Exactly solvable pieces for the spin-1/2 Heisenberg model on the line graph of the prismatic pentagonal lattice, J = (1, 1, 1, 1, 1)

Spins 1/2 sit on the infinite line graph of the prismatic pentagonal lattice (a site on each of its bonds, with two sites joined if those bonds meet). Its 2D cell has five sites (A, B1, B2, C1, C2), and C1(−1,1) is C1 shifted by (−1,1) cells. Each cell's twelve bonds form five symmetry classes:
class 1, J₁ = 1: B1–C1(−1,1), B1–C2(0,1), B2–C1, B2–C2 (making chains)
class 2, J₂ = 1: C1–C2, C1–C2(1,0) (making chains)
class 3, J₃ = 1: A–B1, A–B1(−1,0), A–B2, A–B2(−1,0) (making one-dimensional strands)
class 4, J₄ = 1: B1–B2 (making dimers)
class 5, J₅ = 1: A–A(1,0) (making chains)
H = Σ J Sᵢ·Sⱼ counts each bond once, with ħ = 1. Bound the ground-state energy per site, e.

Decimal bounds are rounded outwards (lower ones down, upper ones up). Gaps and percentages come from the printed numbers.

Let cₖ be the mean of ⟨S·S⟩ over class k. The classes have 4/5, 2/5, 4/5, 1/5 and 1/5 bonds per site, so e = (4/5)c₁ + (2/5)c₂ + (4/5)c₃ + (1/5)c₄ + (1/5)c₅. An operator inequality on a small piece, averaged over its symmetry copies, constrains c₁, c₂, c₃, c₄ and c₅ in any state. Minimizing e under such constraints gives a lower bound. A piece's sites are numbered as listed, and a sum of spins shares its letter with its quantum number.

Single bonds allow −3/4 ≤ c₁, c₂, c₃, c₄, c₅ ≤ 1/4, so e ≥ −9/5, with the optimum c = (−3/4, −3/4, −3/4, −3/4, −3/4).

Stars.
(a) On the four-arm star {C1, B2, C2, C2(1,0), B1(1,−1)}, K = S₂+S₃+S₄+S₅ and T = S₁+K give S₁·K = (1/2)T(T+1) − (1/2)K(K+1) − 3/8, with minimum −3/2 at (K, T) = (2, 3/2) (next −1 at (1, 1/2), then 0 at (0, 1/2)). Its bonds 1–2, 1–5 (class 1) and 1–3, 1–4 (class 2) give 2c₁ + 2c₂ ≥ −3/2, which the last optimum's −3 violates.
(b) On the five-arm star {B1, A, B2, A(1,0), C2(0,1), C1(−1,1)}, K = S₂+…+S₆ and T = S₁+K give S₁·K = (1/2)T(T+1) − (1/2)K(K+1) − 3/8, with minimum −7/4 at (K, T) = (5/2, 2) (next −5/4 at (3/2, 1), then −3/4 at (1/2, 0)). Its bonds 1–5, 1–6 (class 1), 1–2, 1–4 (class 3) and 1–3 (class 4) give 2c₁ + 2c₃ + c₄ ≥ −7/4, which the last optimum's −15/4 violates.
(c) On the six-arm star {A, B1, B2, A(1,0), A(−1,0), B1(−1,0), B2(−1,0)}, K = S₂+…+S₇ and T = S₁+K give S₁·K = (1/2)T(T+1) − (1/2)K(K+1) − 3/8, with minimum −2 at (K, T) = (3, 5/2) (next −3/2 at (2, 3/2), then −1 at (1, 1/2)). Its bonds 1–2, 1–3, 1–6, 1–7 (class 3) and 1–4, 1–5 (class 5) give 4c₃ + 2c₅ ≥ −2, which the last optimum's −9/2 violates.
By (a), (b) and (c), e = (1/5)(2c₁ + 2c₂) + (1/5)(2c₁ + 2c₃ + c₄) + (1/10)(4c₃ + 2c₅) ≥ −3/10 − 7/20 − 1/5 = −17/20, now at c = (−1/4, −1/2, −1/4, −3/4, −1/2).

Simplices.
(d) On the triangle {B2, C1, C2}, T = S₁+S₂+S₃ gives S₁·S₂ + S₁·S₃ + S₂·S₃ = (1/2)T(T+1) − 9/8, with minimum −3/4 at T = 1/2 (next 3/4 at 3/2). Its bonds 1–2, 1–3 (class 1) and 2–3 (class 2) give 2c₁ + c₂ ≥ −3/4, which the last optimum's −1 violates.
(e) The triangle {A, B2, A(1,0)} has the levels of (d). Its bonds 1–2, 2–3 (class 3) and 1–3 (class 5) give 2c₃ + c₅ ≥ −3/4, which the last optimum's −1 violates.
(f) The triangle {A, B1, B2} has the levels of (d). Its bonds 1–2, 1–3 (class 3) and 2–3 (class 4) give 2c₃ + c₄ ≥ −3/4, which the last optimum's −5/4 violates.
By (d), (e) and (f), e = (2/5)(2c₁ + c₂) + (1/5)(2c₃ + c₅) + (1/5)(2c₃ + c₄) ≥ −3/10 − 3/20 − 3/20 = −3/5, now at c = (−3/8, 0, −1/8, −1/2, −1/2).

Complete multipartite pieces gain nothing, as c = (−3/8, 0, −1/8, −1/2, −1/2) still satisfies both inequalities kept for these pieces: 2c₃ + c₄ + c₅ ≥ −2, from equal weights on the square {A, B1, B2, A(1,0)} (opposite corners first); and 4c₃ ≥ −2, from equal weights on the square {A, A(1,0), B1, B2} (opposite corners first).

Pieces with weighted inner bonds.
(g) On the bow tie {C1, B2, C2, C2(1,0), B1(1,−1)}, K = S₂+S₃, L = S₄+S₅, M = K+L and T = S₁+M give 2S₁·M + S₄·S₅ + S₂·S₃ = T(T+1) − M(M+1) + (1/2)L(L+1) + (1/2)K(K+1) − 9/4, with minimum −5/2 at (K, L, M, T) = (0, 1, 1, 1/2) and (1, 1, 2, 3/2) (next −3/2 at (0, 0, 0, 1/2) and (1, 1, 1, 1/2)), up to swapping like groups of sites. Its bonds 1–2, 1–5, 2–3, 4–5 (class 1) and 1–3, 1–4 (class 2), counted with their weights, give 6c₁ + 4c₂ ≥ −5/2, which the last optimum's −9/4 satisfies.
(h) On the 6-site piece {B1, C2(0,1), C1(−1,1), A, B2, A(1,0)}, K = S₂+S₃, L = S₄+S₅+S₆, M = K+L and T = S₁+M give 6S₁·M + 2(S₄·S₅ + S₄·S₆ + S₅·S₆) + 3S₂·S₃ = 3T(T+1) − 3M(M+1) + L(L+1) + (3/2)K(K+1) − 27/4, with minimum −33/4 at (K, L, M, T) = (0, 1/2, 1/2, 0), (0, 3/2, 3/2, 1), (1, 1/2, 3/2, 1) and (1, 3/2, 5/2, 2) (next −21/4 at (1, 1/2, 1/2, 0) and (1, 3/2, 3/2, 1)). Its bonds 1–2, 1–3 (class 1), 2–3 (class 2), 1–4, 1–6, 4–5, 5–6 (class 3), 1–5 (class 4) and 4–6 (class 5), counted with their weights, give 12c₁ + 3c₂ + 16c₃ + 6c₄ + 2c₅ ≥ −33/4, which the last optimum's −21/2 violates.
(i) On the 7-site piece {A, B1, B2, A(1,0), A(−1,0), B1(−1,0), B2(−1,0)}, K = S₂+S₃+S₄, L = S₅+S₆+S₇, M = K+L and T = S₁+M give 3S₁·M + S₅·S₆ + S₅·S₇ + S₆·S₇ + S₂·S₃ + S₂·S₄ + S₃·S₄ = (3/2)T(T+1) − (3/2)M(M+1) + (1/2)L(L+1) + (1/2)K(K+1) − 27/8, with minimum −9/2 at (K, L, M, T) = (1/2, 1/2, 1, 1/2), (1/2, 3/2, 2, 3/2) and (3/2, 3/2, 3, 5/2) (next −3 at (1/2, 3/2, 1, 1/2) and (3/2, 3/2, 2, 3/2)), up to swapping like groups of sites. Its eight class-3, two class-4 and two class-5 bonds, counted with their weights, give 16c₃ + 2c₄ + 6c₅ ≥ −9/2, which the last optimum's −6 violates.
By (d), (g), (h) and (i), e = (1/40)(2c₁ + c₂) + (3/40)(6c₁ + 4c₂) + (1/40)(12c₁ + 3c₂ + 16c₃ + 6c₄ + 2c₅) + (1/40)(16c₃ + 2c₄ + 6c₅) ≥ −3/160 − 3/16 − 33/160 − 9/80 = −21/40, now at c = (−1/4, −1/4, −11/32, 1/8, 1/8).

Trial states give upper bounds.
Point the spins in a plane, with A at 0°, B1 at 180°, B2 at 180°, C1 at 60°, C2 at 300° in every cell. Then c₁ = (1/4)cos 120°, c₂ = (1/4)cos 120°, c₃ = (1/4)cos 180°, c₄ = (1/4)cos 0° and c₅ = (1/4)cos 0°, so e ≤ −1/4 = −0.25.
Put B1 and B2 down and A, C1 and C2 up in every cell. Then 4 of 4, 0 of 2, 4 of 4, 0 of 1 and 0 of 1 bonds are antiparallel, so c = (−1/4, 1/4, −1/4, 1/4, 1/4) and e ≤ −1/5 = −0.2.
On each antiparallel bond, with i up and j down, now apply exp(−2iθ SˣᵢSʸⱼ), and write s = sin θ, u = cos θ. These gates commute, and a partner of spin S shortens a site's mean spin by u^(2S). Summing 2S over a site's partners gives m = 4 (A, B1, B2) and 2 (C1, C2). With g = uᵐ⁻¹, a gated bond's ⟨S·S⟩ is multiplied by gᵢgⱼ + s(gᵢ + gⱼ), and any other's by u^(2S) for each partner that its ends don't share:
  c₁ = −(1/4)u⁴ − (1/4)su − (1/4)su³
  c₂ = (1/4)u²
  c₃ = −(1/4)u⁶ − (1/2)su³
  c₄ = (1/4)u⁴
  c₅ = (1/4)u⁴
At s = 0.38, c ≈ (−0.34607, 0.21390, −0.30696, 0.18301, 0.18301) and e ≤ −0.3636.
Or isolate the bonds {A, A(1,0)}, {B1, B2}, {C1, C2}, {B1(0,1), B2(0,1)} and {C1(0,1), C2(0,1)}, repeated by (2,0) and (1,−1). Rotation-averaged ground states make all other bonds vanish. So e ≤ (−5 × 3/4)/10 = −3/8 = −0.375.

Each row keeps the pieces above it, except in the last column. Gaps run from the exact fractions above to the −3/8 of the product of pieces, relative to its magnitude.
pieces added | inequalities kept for these pieces (the strongest for each left side) | e ≥ | gap | e ≥ from these and single bonds
single bonds | 10 | −1.8000 | 380% | −1.8000
stars | 22 | −0.8500 | 127% | −0.8500
simplices | 4 | −0.6000 | 60% | −0.6000
complete multipartite pieces | 2 | −0.6000 | 60% | −1.5000
pieces with weighted inner bonds | 98 | −0.5250 | 40% | −0.5250
The last column also rests on:
  4c₁ + 2c₂ ≥ −3/2, from weights 1 (1–2, 1–3, 1–4, 1–5, 2–3, 4–5) on the bow tie {C1, B2, C2, C2(1,0), B1(1,−1)}
  for complete multipartite pieces, e = (4/5)c₁ + (2/5)c₂ + (1/5)(2c₃ + c₄ + c₅) + (1/10)(4c₃) ≥ −3/5 − 3/10 − 2/5 − 1/5 = −3/2
  for pieces with weighted inner bonds, e = (1/80)(4c₁ + 2c₂) + (3/40)(6c₁ + 4c₂) + (1/40)(12c₁ + 3c₂ + 16c₃ + 6c₄ + 2c₅) + (1/40)(16c₃ + 2c₄ + 6c₅) ≥ −3/160 − 3/16 − 33/160 − 9/80 = −21/40
Of the inequalities kept in all rows together, 114 aren't printed above, as no bound in the table needs them.

So −0.5250 ≤ e ≤ −0.3750. The product of pieces, with c = (0, −3/8, 0, −3/4, −3/8), leaves slack 3/8 in (d), 1 in (g), 15/8 in (h) and 3/4 in (i). Multiplied by 1/40, 3/40, 1/40 and 1/40, that is 6%, 50%, 31% and 13% of the gap of 3/20. With e ≤ −3/8, single bonds and the lettered inequalities force −0.500 ≤ c₁ ≤ 0.219; c₃ ≥ −0.407.

Varying J₄ alone also uses:
  2c₂ ≥ −1, from equal weights on the two-arm star {C1, C2, C2(1,0)}
  4c₁ + c₂ + 2c₄ ≥ −9/4, from weights 2 (1–2, 1–3, 1–4) and 1 (3–4) on the tailed triangle {B1, B2, C2(0,1), C1(−1,1)}
  8c₃ + 2c₄ ≥ −5/2, from weights 2 (1–2, 1–3, 1–4, 1–5) and 1 (2–3, 4–5) on the bow tie {A, B1, B2, B1(−1,0), B2(−1,0)}
  4c₁ + c₂ + 4c₃ + c₅ ≥ −5/2, from weights 2 (1–2, 1–3, 1–4, 1–5) and 1 (2–3, 4–5) on the bow tie {B1, A, A(1,0), C2(0,1), C1(−1,1)}
The bound is then a broken line:
J₄ | optimal c | e ≥
0 to 2/5 | (−13/60, −3/10, −3/8, 1/4, 1/6) | −14/25 + (1/20)J₄
2/5 to 1 | (−1/4, −1/4, −11/32, 1/8, 1/8) | −11/20 + (1/40)J₄
1 to 21/20 | (−1/4, −1/4, −1/32, −1/2, −1/2) | −17/40 − (1/10)J₄
21/20 to 9/5 | (−7/60, −9/20, −1/24, −2/3, −5/12) | −39/100 − (2/15)J₄
9/5 to 2 | (−1/12, −1/2, −1/48, −17/24, −11/24) | −3/8 − (17/120)J₄